Weighted cluster bounds for the Hubbard model on the diamond chain with flux π at n = 2/9

Spin-½ electrons move on an infinite one-dimensional lattice with sites A, B and C in each cell. Each cell's bonds, with the far end's cell offset in brackets, are A–B, A–C, B–A(1), with t = 1; C–A(1), with t = −1. Coordination numbers are 4 for A, and 2 for B and C.

  H = −Σ_bonds t T_ij + Σ_sites U d_i,

with T_ij = Σ_σ (c†_iσ c_jσ + h.c.), n_i = n_i↑ + n_i↓ and d_i = n_i↑ n_i↓. Here U = 4. There are n = 2/9 electrons per site, or 2/3 per cell, and e is the ground-state energy per site. How well do clusters of 2 to 7 sites, and stars, bound e from below?

Bounds are rounded outwards (lower ones down, upper ones up), and levels are rounded down unless marked “about”; a tiny safety margin can shift even round values. Unless stated otherwise, gaps and percentages come from the printed numbers.

Single bonds. Sharing each site's terms equally among its bonds writes H − μ Σ n_i, with μ = −2.8, as a sum of two-site operators h.
  4 per cell (1 = A, 2 = B): h = −T_12 + d_1 + 2 d_2 + 0.7 n_1 + 1.4 n_2. Its covalent and two ionic singlets form [[2.1, −√2, −√2], [−√2, 2.4, 0], [−√2, 0, 4.8]]. With N = 0 to 4 electrons the lowest levels are 0, 1.05 − 0.05√449 ≥ −0.0095, 0.5490, 4.65 − 0.05√689 ≥ 3.3375 and 7.2.
A cell has ⟨Σ n_i⟩ = 2/3, so e ≥ [4 × (−0.0095) − 2.8 × 2/3]/3 ≥ −0.6349.

Stars. Give each site its own terms, with μ = −1.8, and half of each of its bonds. Its neighbours then enter through a single orbital 2, with hopping ½√(Σt²).
  A: Σt² = 4 × 1², so h = −T_12 + 4 d_1 + 1.8 n_1, with lowest levels 0, 0.9 − 0.1√181 ≥ −0.4454, −0.8344, 4.7 − 0.1√941 ≥ 1.6324 and 7.6 for N = 0 to 4.
  B and C: Σt² = 2 × 1², so h = −√0.5 T_12 + 4 d_1 + 1.8 n_1, with lowest levels 0, 0.9 − 0.1√131 ≥ −0.2446, −0.4667, 4.7 − 0.9√11 ≥ 1.7150 and 7.6 for N = 0 to 4.
So e ≥ [−0.8344 + 2 × (−0.4667) − 1.8 × 2/3]/3 ≥ −0.9893.

Upper bounds come from trial states. Uncorrelated sites, filled at random so as to minimize just the on-site terms, have energy 0. A Hartree–Fock state (local spins up to 0.17, a net spin of 0.11 per site) gives e ≤ −0.444444. A matrix-product state of bond dimension 4 gives e ≤ −0.444444, with Sᶻ = 1/3 per cell. A gap is the distance from a lower bound to −0.444444, relative to the energy 0.444444 gained over the uncorrelated sites.

Anderson's clusters. Averaging a ground state over the lattice's symmetries keeps its energy and gives equivalent terms equal means. The equivalent sites are B ~ C. Symmetries may change signs of c, so within a type a hopping on a bond of opposite t counts with a minus sign. So if a cluster operator h has the same total coefficient, for each type of term, as one cell of H − μ Σ n_i, then 3e − (2/3)μ = ⟨h⟩, which is at least the lowest level λ of h over all sectors of particle number and Sᶻ. Each bound has its own best μ, and a cluster's means refer to a mixture of the lowest states of h with the right density. The table gives the lower bound on e when each total is shared equally, and when the shares are optimized. Sites are named by position, so B1 is site B of cell 1.
row | sites | shape | bonds | largest sector | equal weights | optimized | gap | seconds
(a) | A0 B0 C0 | path | 2 | 9 | −0.628540 | −0.628540 | 41% | <0.1
(b) | A0 B0 A1 | path | 2 | 9 | −0.628540 | −0.628540 | 41% | <0.1
(c) | A0 B0 C0 A1 | 4-ring | 4 | 36 | −0.444445 | −0.444445 | 0.00023% | <0.1
(d) | A0 B0 C0 A1 B1 | 4-ring, one dangling site | 5 | 100 | −0.519510 | −0.444445 | 0.00023% | 0.1
(e) | A0 B0 C0 A1 B1 C1 | 4-ring, two dangling sites | 6 | 400 | −0.549202 | −0.444445 | 0.00023% | 0.2
(f) | A0 B0 C0 A1 B1 C1 A2 | two 4-rings | 8 | 1225 | −0.481126 | −0.444445 | 0.00023% | 0.7
With equal weights (d), (e) and (f) each lose to some smaller cluster.

Number the sites as listed, from 1. Row (d) has bonds 12 13 24 34 45. In its certificate, at μ = −2, h is the sum over rows of the coefficient times the average of the operators.
operators | equal share | mean at equal shares (uncertified) | optimized coefficient, rounded
T_ij, total −4:
  T_12 | 1/5 | 0.11 | −1
  T_13 | 1/5 | 0.11 | −1
  T_24 | 1/5 | 0.57 | −1
  −T_34 | 1/5 | 0.57 | −1
  T_45 | 1/5 | 0.57 | 0
d_i on A, total 4:
  d_1 | 1/2 | 0.00 | 2
  d_4 | 1/2 | 0.00 | 2
d_i on B and C, total 8:
  d_2 | 1/3 | 0.00 | 2.67
  d_3 | 1/3 | 0.00 | 2.67
  d_5 | 1/3 | 0.00 | 2.66
n_i on A, total 2:
  n_1 | 1/2 | 0.09 | 1
  n_4 | 1/2 | 0.56 | 1
n_i on B and C, total 4:
  n_2 | 1/3 | 0.18 | 2
  n_3 | 1/3 | 0.18 | 2
  n_5 | 1/3 | 0.15 | 0
With 0, 1, 2, … electrons the lowest levels are about 0.000, 0.000, 0.000, 0.000, 0.93, 2.03, 4.69, 8.79, 13.05, 18.52, 24.00. The proved minimum gives e ≥ [−0.000001 − 2 × 2/3]/3 ≥ −0.444445. Equal weights let ⟨n_4⟩ exceed ⟨n_1⟩ by 0.47, and the optimum brings both to about 0.33.

Reweighting (d) gains 0.075065, or 99.999% of its gap at equal weights. By the unrounded bounds of separate runs, reweighting only n_i gives 51% of that gain, only T_ij gives 40% and only d_i gives under 1%. Reweighting all but n_i gives 40%, all but T_ij gives 51% and all but d_i gives over 99%.

Result: −0.444445 ≤ e ≤ −0.444444, so the bounds meet to within a few units of the last digit. The lower bound comes from row (d), as worked above.